Ground-state conditions on ⟨ZZ⟩ for the transverse-field Ising ferromagnet on the hyperkagome lattice, h = 5

Spins 1/2 with Pauli matrices X, Y, Z sit on the infinite hyperkagome lattice (corner-sharing triangles in three dimensions). Its 3D cell has six sites (A1 to A6), and A4(0,1,0) is A4 shifted by (0,1,0) cells. Each cell's twelve bonds are equivalent, with J = −1: A1–A2, A1–A3, A1–A4, A1–A5, A2–A4(0,1,0), A2–A5, A2–A6(1,1,0), A3–A4, A3–A5(0,0,1), A3–A6, A4–A6(1,0,0), A5–A6(0,0,−1).
H = Σ J ZᵢZⱼ − h Σ Xᵢ counts each bond once, with h = 5. Bound z, the mean of ⟨ZZ⟩ over the bonds, from both sides, for every periodic state that has the least energy per site, e.

Bounds and ranges are rounded outwards (lower ends down, upper ends up). Widths and percentages come from the printed numbers.

Let z be the mean of ⟨ZZ⟩ over the bonds and x that of ⟨X⟩ over the sites. Then e = −2z − 5x. A ground state is stationary, ⟨[H, O]⟩ = 0 for any local O. It is also stable, ⟨P†[H, P]⟩ ≥ 0, as no local operator P can lower its energy (Bratteli–Kishimoto–Robinson). Both conditions are linear in the state, so they survive averaging over symmetries.

Call A1 site 0 and its neighbours A2, A3, A4, A5 sites 1 to 4. Then
  [H, Z₀]/2i = 5Y₀
  [H, Y₀]/2i = −5Z₀ + X₀Z₁ + X₀Z₂ + X₀Z₃ + X₀Z₄
For P = aZ₀ + ibY₀, stability reads a²(5x) + 2ab(5) + b²(5x + 4z) ≥ 0 for all real a and b. So x > 0 and, since |⟨ZZ⟩| ≤ 1, the determinant gives 5x² + 4x ≥ 5. That alone proves x ≥ 0.677.
Stationarity of Y₀Z₁, with equivalent strings merged, is
  x + 5⟨Y₀Y₁⟩ − 5z + ⟨X₀Z₁Z₂⟩ + ⟨X₀Z₁Z₃⟩ + ⟨X₀Z₁Z₄⟩ = 0.

Any state bounds e from above. These repeat a unit along the given cell vectors, perhaps with commuting or disjoint gates on top, so that interval arithmetic can evaluate them on the infinite lattice.
optimized unit | repeated by | e ≤
six unentangled spins | (1,0,0) (0,1,0) (0,0,1) | −5 + 10⁻⁶
six spins with 12 commuting gates exp(−iθSᶻSᶻ), one a bond, in local axes | (1,0,0) (0,1,0) (0,0,1) | −5.1079
one 13-site and one 11-site cluster | (1,2,1) (1,0,1) (1,0,−1) | −5.0762
one 13-site and one 11-site cluster joined by three 4-site and two 3-site gates | (1,2,1) (1,0,1) (1,0,−1) | −5.1100

The matrix ⟨P†Q⟩ over any list of operators is positive semidefinite in every state. A ground state averaged over symmetries keeps its energy, so entries can be equated under translations and 24 point operations, and many vanish or coincide by spin symmetries and time reversal. Optimizing over the remaining entries, or moments, is a semidefinite program, whose dual certificate is verified in interval arithmetic. The list is centred on A1, with 1 included, and reach is the sum of an operator's sites' distances from the centre, in bonds. This positivity uses X, Y, Z to reach 3 (87); H's own bond strings to reach 4 (18); other Pauli strings on bonds to reach 3 (112); products of spins two steps apart to reach 2 (108). Stability uses X, Y, Z to reach 3 (87); bond strings to reach 1 (36). The equations come from those short products O of two listed operators whose commutator needs no new moment. Each row minimizes and maximizes z, and also e where no trial energy is assumed.
row | constraints | moments | equations | z | width, of the possible 2 | e | seconds for z
1 | positivity, and e at most the unentangled state's | 1145 | 0 | −0.001 to 0.273 | 14% | ≥ −5.1119 | 2
2 | positivity, and e at most the best trial state's | 1145 | 0 | 0.103 to 0.137 | 1.7% | ≥ −5.1119 | 3
3 | positivity and stationarity, with no trial state | 1145 | 52 | −0.330 to 0.575 | 45% | −5.1119 to 5.0911 | 2
4 | row 3, and stability for P on one site | 1145 | 52 | 0.107 to 0.170 | 3.2% | −5.1119 to −5.0045 | 3
5 | row 3, and stability for sums of one-site operators | 1253 | 84 | 0.117 to 0.122 | 0.25% | −5.1118 to −5.1038 | 4
6 | row 5, with bond strings in those sums | 1495 | 144 | 0.118 to 0.120 | 0.10% | −5.1118 to −5.1116 | 6
7 | row 6 without stationarity | 1495 | 0 | 0.117 to 0.121 | 0.20% | −5.1119 to −5.1115 | 5
8 | row 6, and e at most the best trial state's | 1495 | 144 | 0.118 to 0.120 | 0.10% | ≥ −5.1118 | 5
9 | row 8 with longer lists | 3524 | 225 | 0.118 to 0.119 | 0.050% | ≥ −5.1118 | 52

Row 9 takes H's own bond strings to reach 5 (34); other Pauli strings on bonds to reach 4 (144); products of spins two steps apart to reach 3 (180); three-spin products to reach 2 (162) for positivity and bond strings to reach 2 (54) for stability. The trial energy alone (row 2) leaves a window of 0.034, stability and stationarity alone (row 6) leave 0.002, and together (row 8) they leave 0.002. With no wavefunction at all, the conditions prove e ≤ −5.1116, which beats every trial state here.

The rows' certificates aren't printed. Row 5 gives the best lower bound on e, and row 6 the best upper one. So −5.1118 ≤ e ≤ −5.1116. Quantum Monte Carlo on 1296 sites at temperature 1/10 gives an uncertified −5.1098 ± 0.0016, which is 0.0018 above the upper bound, but within twice its error of it.
The result is 0.118 ≤ z ≤ 0.119, from row 9. The unentangled state has 0.000, which is ruled out, and the best trial state has 0.115, which is ruled out. Row 8 also bounds other symmetry-averaged means:
mean | proved range
x | 0.974 to 0.975
ZZ on A1–A6 (2 steps apart) | 0.021 to 0.023
ZZ on A1–A2(0,−1,0) (2 steps apart) | 0.021 to 0.023
ZZ on A1–A2(0,0,1) (3 steps apart) | 0.002 to 0.007
ZZ on A1–A2(−1,−1,0) (3 steps apart) | 0.002 to 0.008
ZZ on A1–A1(1,0,0) (4 steps apart) | −0.004 to 0.007

At other fields, row 6 needs no trial state to give:
h | z | e | width of e's range, relative to its lower end
2 | 0.324 to 0.732 | −2.5177 to −2.2832 | 9.3%
3 | 0.220 to 0.351 | −3.2170 to −3.1960 | 0.65%
4 | 0.155 to 0.161 | −4.1448 to −4.1437 | 0.027%
6 | 0.095 to 0.096 | −6.0913 to −6.0911 | 0.0033%
7 | 0.080 to 0.081 | −7.0772 to −7.0770 | 0.0028%
9 | 0.060 to 0.061 | −9.0590 to −9.0588 | 0.0022%